Densest packings on the AlB₂-type lattice that avoid given separations

The infinite AlB₂-type lattice consists of the integer points (x, y, z) with z even and x − y divisible by 3 (type A), or z odd and x − y not divisible by 3 (type B), with metric R² = 2x² + 2xy + 2y² + z². Each site has an occupation n = 0 or 1. Pairs fall into symmetry classes, and no two particles may form a pair of an excluded class.

class | R² | example | pairs per site
1 | 2 | (1,0,1) to (0,1,1), B–B | 1
2 | 3 | (0,0,0) to (1,0,1), A–B | 4
3 | 4 | (1,0,−1) to (1,0,1), B–B | 2/3
3′ | 4 | (0,0,0) to (0,0,2), A–A | 1/3
4 | 6 | (0,1,−1) to (1,0,1), B–B, Δz = ±2 | 2
4′ | 6 | (2,0,1) to (0,1,1), B–B, Δz = 0 | 2
4″ | 6 | (0,0,0) to (1,1,0), A–A | 1
5 | 8 | (−1,0,1) to (1,0,1), B–B | 1

Bound the greatest density θ of this hard-core gas, over all configurations, when the excluded classes are {1, 2, 3, 3′, 4}, {1, 2, 3, 3′, 4, 4′}, {1, 2, 3, 3′, 4, 4′, 4″} or {1, 2, 3, 3′, 4, 4′, 4″, 5}.

An inequality that holds in every state of a small cluster can be averaged over all the cluster's symmetry images. That makes it a linear constraint on θ = ⟨n⟩ in any configuration, periodic or not. Below, a, b, c, … are the values on a cluster's sites, in order, and brackets give the classes of their pairs. In terms of the densities on each type of site, θ = (θ_A + 2θ_B)/3.

Excluding {1, 2, 3, 3′, 4}.
On the tetrahedron a (0,0,0), b (1,0,1), c (0,1,1), d (0,0,2) [types ABBA; all pairs excluded], only one particle fits, so 1 − 2θ_A − 2θ_B ≥ 0. Hence θ ≤ 1/3.
On the 5-site cluster a (1,0,−1), b (0,1,−1), c (0,0,0), d (1,0,1), e (0,1,1) [types BBABB; all pairs excluded], only one particle fits, so 1 − θ_A − 4θ_B ≥ 0. With the constraints so far, θ ≤ 2/9.
With particles only at (0,0,0), (1,0,3), with periods (1,1,0), (−1,2,0), (0,0,6) (9-site cell, space group P-6m2), θ = 2/9 is attained.

Excluding {1, 2, 3, 3′, 4, 4′}.
On a (0,0,0), b (1,0,1), c (−1,1,1), d (0,1,1), e (0,0,2) [types ABBBA; all pairs excluded], only one particle fits, so 1 − 2θ_A − 3θ_B ≥ 0. With the constraints so far, θ ≤ 1/5.
On a (1,−1,−1), b (1,0,−1), c (2,0,−1), d (0,1,−1), e (2,−1,0), f (0,0,0), g (1,1,0), k (3,−2,1), l (1,−1,1), m (−1,0,1), o (1,0,1), p (2,0,1), r (0,1,1), s (1,2,1), t (2,−1,2), u (0,0,2), v (1,1,2), w (1,−1,3), β (1,0,3), γ (2,0,3), ζ (0,1,3) [types BBBBAAABBBBBBBAAABBBB], add these lines, whose means follow the arrows:
  −3(e + f + g + t + u + v) → −18θ_A
  −(a + b + c + d + w + β + γ + ζ) − 7(l + p + r) − 10o → −39θ_B
  ap + ar + cl + cr + dl + dp + lγ + lζ + pw + pζ + rw + rγ − (ak + am + ck + cs + dm + ds + kw + kγ + mw + mζ + sγ + sζ) → 0, in a further class 7, with R² = 10
Over 650 allowed states the least sum is −10, so 10 − 18θ_A − 39θ_B ≥ 0. With the constraints so far, θ ≤ 13/72.
With particles only at (1,0,−3), (1,2,−3), (3,0,−2), (0,0,0), (1,1,0), (0,3,0), (3,0,2), (1,0,3), (1,2,3), (0,0,6), (3,0,6), (1,1,6), (0,3,6), with periods (2,2,0), (−2,4,0), (0,0,12) (72-site cell, space group P6/mmm), θ = 13/72 is attained.

Excluding {1, 2, 3, 3′, 4, 4′, 4″}.
On a (0,0,−2), b (0,−1,−1), c (1,−1,−1), d (−1,0,−1), e (1,0,−1), f (2,0,−1), g (−1,1,−1), k (0,1,−1), l (2,−1,0), m (0,0,0), o (1,1,0), p (0,−1,1), r (1,−1,1), s (−1,0,1), t (1,0,1), u (2,0,1), v (−1,1,1), w (0,1,1), β (0,0,2) [types ABBBBBBBAAABBBBBBBA], add:
  −(l + o) − 2m → −4θ_A
  −(c + f + k + r + u + w) − 2(e + t) → −10θ_B
  co + fm + kl + lw + mu + or − (af + bl + go + lp + ov + uβ) → 0, in a further class 6, with R² = 9
  cu + fr + fw + ku − (cs + dr + dw + ks) → 0, in class 7
Over 181 allowed states the least sum is −2, so 1 − 2θ_A − 5θ_B ≥ 0. With the constraints so far, θ ≤ 1/6.
On a cluster of 25 sites, optimized weights (not listed), checked on all 1,033 allowed states, give 14 − 33θ_A − 64θ_B ≥ 0. With the constraints so far, θ ≤ 16/111.
With particles only where x + 5y − 3z ≡ 0, 10 mod 15 (15-site cell, space group C2), θ = 2/15, which is 2/185 short.

Excluding {1, 2, 3, 3′, 4, 4′, 4″, 5}.
On a (0,0,0), b (0,−1,1), c (1,−1,1), d (−1,0,1), e (1,0,1), f (−1,1,1), g (0,1,1), k (0,0,2) [types ABBBBBBA; all pairs excluded], only one particle fits, so 1 − 2θ_A − 6θ_B ≥ 0. With the constraints so far, θ ≤ 1/7.
On a cluster of 25 sites, optimized weights (not listed), checked on all 843 allowed states, give 53 − 150θ_A − 220θ_B ≥ 0. With the constraints so far, θ ≤ 31/230.
With the same packing, θ = 2/15, which is 1/690 short.

excluded classes | sites in the largest cluster that the bound uses | upper bound | packing's density | gap relative to that density
{1, 2, 3, 3′, 4} | 5 | 2/9 | 2/9 | 0
{1, 2, 3, 3′, 4, 4′} | 21 | 13/72 | 13/72 | 0
{1, 2, 3, 3′, 4, 4′, 4″} | 25 | 16/111 | 2/15 | 8.1%
{1, 2, 3, 3′, 4, 4′, 4″, 5} | 25 | 31/230 | 2/15 | 1.1%